Bose–Hubbard model on the triangular lattice at filling 3/2

Each site of the infinite triangular lattice holds any number of bosons, n = b†b. A site has 6 neighbours.
H = −Σ_⟨ij⟩ K_ij + Σ u_i, with K_ij = b_i†b_j + h.c. and u = 6n(n − 1).
Bound e, the lowest energy per site at mean density ⟨n⟩ = 3/2.

Bounds and percentage ranges are rounded outwards (lower ends down, upper ends up). Gaps and other percentages come from the printed numbers.

Anderson's bound writes H as a sum of overlapping cluster Hamiltonians h, each at least its lowest level. A chemical potential handles the density: replacing u by v = u − 5n shifts e by −7.5. Each h conserves N = Σ n, so small N can be diagonalized (levels at or near the minimum are rounded down, to certified floors). For the tail of large N, h is bounded by a sum of one-site floors, since ±K_ij ≤ n_i + n_j.
A bond has h = −K₁₂ + (1/6)(v₁ + v₂). On |2, 1⟩, |3, 0⟩ (symmetrized) it is [−5/2, −√3; −√3, 7/2]. For N = 0…4 the lowest levels are 0, −1.833, −2.903, −2.9642, −2.078. For whole n the floor is n² − (17/6)n ≥ 2n − 17/3 on each end, so h ≥ 2N − 34/3, which is at least −1.3334 from N = 5 on. So e ≥ 7.5 + 3 × (−2.9642) ≥ −1.393.

For the star of bonds around a site, let h be 0.56u − 4.76n at the centre, plus the mean of 0.44u − 3.24n − 3K over its 6 neighbours. For N = 0…13 the lowest levels are 0, −5.09, −6.616, −7.855, −8.905, −9.799, −10.548, −11.153, −11.606, −11.904, −12.048, −12.043, −11.891, −11.594, and none is below −11.150 from there to N = 19. For whole n the floor is 3.36n² − 11.12n ≥ n − 10.8 on the centre and 0.44n² − 1.48n ≥ n − 3.48 on each of 6 tips, so h ≥ N − 31.68, which is at least −11.68 from N = 20 on. The stars add up to H with u replaced by u − 8n, so e ≥ 12 − 12.048 ≥ −0.048.

Trial states bound e from above. The best Gutzwiller product of one-site states that was found has probabilities P(0), P(1), … ≈ 0.055, 0.467, 0.404, 0.070, 0.004, <0.001, … with |⟨b⟩| = 1.10. From its unrounded amplitudes, on-site energy 7.6491 and hopping −7.2609 give e ≤ 0.389. Products of clusters of 2 sites, holding 1/6 of the bonds, give 0.369. Those of 3 sites, holding 1/3 of the bonds, give 0.345. Those of 4 sites, holding 5/12 of the bonds, give 0.332.

In the table, a cluster's bonds first have equal weights within a class, each with its share of its ends. Then each u, n and bond gets its own weight. The chemical potential is optimized for every entry. Sectors up to the listed N are certified one by one, on symmetric states, which hold the lowest level by Perron–Frobenius. A star's rim is the bonds among its tips. Gaps from the reweighted bounds to 0.332 are relative to T = 7.28, the size of the hopping energy in the cluster product.
clusters | sites | N ≤ | states in the largest sector | e ≥ (equal) | e ≥ (reweighted) | gap | seconds
bonds | 2 | 24 | 13 | −1.393 | −1.393 | 24% | 0.08
triangles | 3 | 8 | 10 | −0.569 | −0.569 | 12% | 0.03
two triangles on one bond | 4 | 10 | 91 | −0.442 | −0.425 | 10% | 0.1
stars | 7 | 21 | 1844 | −0.055 | −0.046 | 5.2% | 1
stars with their rims | 7 | 21 | 25699 | −0.096 | −0.045 | 5.2% | 11

Once averaged over the lattice's symmetries, a state has the same ⟨n⟩, ⟨u⟩ and ⟨K⟩ throughout each class, and reweighting exploits that. The optimum of the equally weighted stars with their rims has these uncertified averages:
part | averages | its best share of the class's u or K
α: 1 site of degree 6 | ⟨n⟩ = 1.50, ⟨u⟩ = 7.52 | 0.54
β: 6 sites of degree 3 | ⟨n⟩ = 1.50, ⟨u⟩ = 7.41 | 0.46
6 bonds α–β | ⟨K⟩ = 2.49 | 0.96
6 bonds β–β | ⟨K⟩ = 2.53 | 0.04
After reweighting, ⟨u⟩ = 7.46 on sites and ⟨K⟩ = 2.50 on bonds. Leaving the weights of n, of u or of the bonds unoptimized gives −0.087, −0.094 or −0.095. With all weights free, also making equivalent sites agree on every P(n) up to n = 5 adds nothing visible. At the reweighted optimum (−0.045) the 7-site cluster has N = 10 and 11 with weights 0.50 and 0.50, and P(n) ≈ 0.050, 0.468, 0.416, 0.063, 0.003, <0.001, … on a site of degree 6, against 0.054, 0.467, 0.406, 0.069, 0.004, <0.001, … in the cluster product. Thus −0.045 ≤ e ≤ 0.332, and the Gutzwiller bound is too high by 0.78% to 6.0% of T.

With the hopping scaled by s, using reweighted stars:
s | e ≥ | Gutzwiller e ≤ | its largest |⟨b⟩|
1/4 | 4.899 | 5.050 | 0.88
1/2 | 3.449 | 3.725 | 0.99
3/4 | 1.775 | 2.141 | 1.06
5/4 | −1.963 | −1.475 | 1.13
3/2 | −3.948 | −3.414 | 1.15
2 | −8.048 | −7.443 | 1.17
As e is concave in s, the true hopping energy at s = 1 is at least (−8.048 − 0.332)/1 = −8.38 and at most (0.332 − 3.449)/0.5 = −6.234.